A donor in a prolate valley and a magnetic field

The masses along x, y and z are 1, 1 and 5. In effective atomic units H = ½(p_x + A_x)² + ½(p_y + A_y)² + 0.1p_z² − 1/r, with A = 1.5(−y, x, 0) for a field B = 3. Enclose E, the second level with L_z = m = −2 and even parity under z → −z, in the 3D continuum.

Bounds are rounded outwards (lower ones down, upper ones up), and each ε up to which W ≥ 0 is proved is rounded down. Gaps and percentages come from the printed numbers.

Without the attraction the spectrum starts at E₀ = 1.5, the lowest Landau level.

Lowering every inverse mass to 0.2 and dropping the harmonic term leaves a Coulomb level with n = 4, so E ≥ −1/(2·0.2·4²) − 3 ≥ −3.1563.

To prove E ≥ ε, show that H − ε has at most one negative eigenvalue. For a share t of the kinetic energy, write H − ε = [t(p² + λ²)/2 − 1/r] + W. The bracket is diagonal in the Sturmians, which are Coulomb functions with the common exponent λ and ⟨1/r⟩ = 1. Its entries are tλn − 1, with n = radial nodes + ℓ + 1, so only the first few are negative. W is a sum of squares ‖Xψ‖². Projecting each Xψ on a few Sturmians can only lower it, and leaves a finite matrix (Bazley–Fox).

Take t = 0.2, λ = 0.74 and ε = 0.5452, so that W = 0.4|p_x − ip_y − 1.5i(x − iy)|² + 0.225(x² + y²) + 0.00004 in this sector, where |X|² means X†X. Drop the last term, which is positive. Let c₁ to c₈ be ψ's coefficients on (nℓ) = 3d, 4d, 5d, 5g, 6d, 6g, 7d, 7g. The bracket is nonnegative on all others, and on these it gives
  −0.556c₁² − 0.408c₂² − 0.26c₃² − 0.26c₄² − 0.112c₅² − 0.112c₆² + 0.036c₇² + 0.036c₈².
Projected on n ≤ 5, the term in |p_x − ip_y − 1.5i(x − iy)|² adds
  66.101(c₁ − 1.3877c₂ + 0.81351c₃ − 0.37894c₄ − 0.19234c₅ + 0.12626c₆ + 0.0098348c₇ − 0.0057305c₈)²
  + 93.914(c₂ − 1.7842c₃ + 0.17614c₄ + 1.1350c₅ − 0.41730c₆ − 0.24646c₇ + 0.14361c₈)².
The term in x² + y² adds
  19.989(c₁ − (√6/2)c₂ + (√21/7)c₃ − (5√7/42)c₄ − (√14/28)c₅ + (√70/84)c₆)²
  + 29.983(c₂ − (3√14/7)c₃ + (5√42/189)c₄ + (3√21/14)c₅ − 0.35241c₆ − (√21/21)c₇ + 0.12715c₈)²
  + 17.324(c₃ − (31√6/52)c₅ + (3√6/13)c₇)²
  + 20.051(c₄ − (7√10/26)c₆ + (2√55/65)c₈)²
  + 4.0362(c₅ − (2/3)c₇)²
  + 12.920(c₆ − (√22/11)c₈)².
The sum has the diagonal 85.5, 281, 445, 35.1, 194, 48.7, 14.5, 5.85. Eliminating c₈ down to c₁ gives the pivots 5.85, 11.5, 2.57, 16.1, 0.815, 6.35, −1.50, 9.40. With only one negative pivot, E ≥ 0.5452.

Now every square is projected on n ≤ N + 1 and ℓ ≤ max ℓ + 1. The upper bound is Rayleigh–Ritz's on n ≤ N, with its own λ, and both are checked in interval arithmetic.
N | max ℓ | functions | λ | t | lower | upper | gap/binding | seconds, given λ
4 | 3 | 2 | 2.9 | 0.063 | 0.95 | 4.6 | 11 | 0.06
5 | 4 | 4 | 2.9 | 0.055 | 1.02 | 1.50 | 1.5 | 0.06
7 | 6 | 9 | 2.9 | 0.043 | 1.125 | 1.267 | 0.45 | 0.07
9 | 8 | 16 | 2.9 | 0.036 | 1.1784 | 1.215 | 0.12 | 0.07
12 | 11 | 30 | 2.9 | 0.036 | 1.18112 | 1.1880 | 0.022 | 0.06
16 | 15 | 56 | 4 | 0.025 | 1.181832 | 1.18256 | 0.0023 | 0.08
22 | 19 | 108 | 5 | 0.018 | 1.1818719 | 1.181935 | 2.0e-4 | 0.1
30 | 23 | 198 | 6 | 0.014 | 1.18187431 | 1.1818800 | 1.8e-5 | 0.2
42 | 29 | 378 | 6 | 0.014 | 1.18187447 | 1.18187463 | 5.0e-7 | 0.3
The binding energy obeys 0.31812537 ≤ E₀ − E ≤ 0.31812553, and relative gaps use its lower end. The earlier lower bounds fall short of the best upper one by 1360% (heaviest mass) and 200% (the worked projection).

At N = 30 and ε = 1.18187431, W = 0.493|p_x − ip_y − 1.5i(x − iy)|² + 0.01575(x² + y²) + 0.093p_z² + 0.00312569. Without the term in |p_x − ip_y − 1.5i(x − iy)|², the bound is 0.1; without x² + y², the bound is 1.150; without p_z², the bound is 0.88.

Keeping only the lowest angular momenta, at N = 30 and the same λ, with t searched afresh:
max ℓ | its weight in ψ at N = 42 (uncertified) | lower | upper
2 | 0.1090 | 0.95 | 3.5
4 | 0.6263 | 1.07 | 1.30
6 | 0.1962 | 1.157 | 1.223
8 | 0.0521 | 1.1799 | 1.197
10 | 0.0125 | 1.18136 | 1.1872

At N = 30 and λ = 6, a small t leaves more Sturmians with tλn < 1, and a large t makes W ≥ 0 fail sooner:
t | 1/(tλ) | W ≥ 0 is proved up to ε = | lower
0.001 | 167 | 1.4775 | none found
0.004 | 41.7 | 1.4100 | none found
0.008 | 20.8 | 1.3200 | 1.18187433
0.014 | 11.9 | 1.1850 | 1.18187431
0.028 | 5.95 | 0.8700 | 0.869

The best Ritz function's moments (uncertified) are ⟨1/r⟩ ≈ 0.448, ⟨x² + y²⟩ ≈ 1.96, ⟨z²⟩ ≈ 4.78, ⟨p_x² + p_y²⟩ ≈ 4.60 and ⟨p_z²⟩ ≈ 1.27.

Other levels, bounded the same way:
sector | level | lower | upper | level − E ≥ | ≤
m = 0, even in z | 1 | −0.13583 | −0.13574 | −1.31771 | −1.31761
m = 0, odd in z | 1 | 0.75664 | 0.75666 | −0.42524 | −0.42521
m = −1, even in z | 1 | 0.61505 | 0.61506 | −0.56683 | −0.56681
m = −2, even in z | 1 | 0.82097 | 0.82099 | −0.36091 | −0.36088

Varying B:
B | E₀ | binding at least | at most
0.9 | 0.45 | 0.21795 | 0.21796
2.1 | 1.05 | 0.28561 | 0.28563
3 | 1.5 | 0.31812 | 0.31813
4.2 | 2.1 | 0.35088 | 0.35089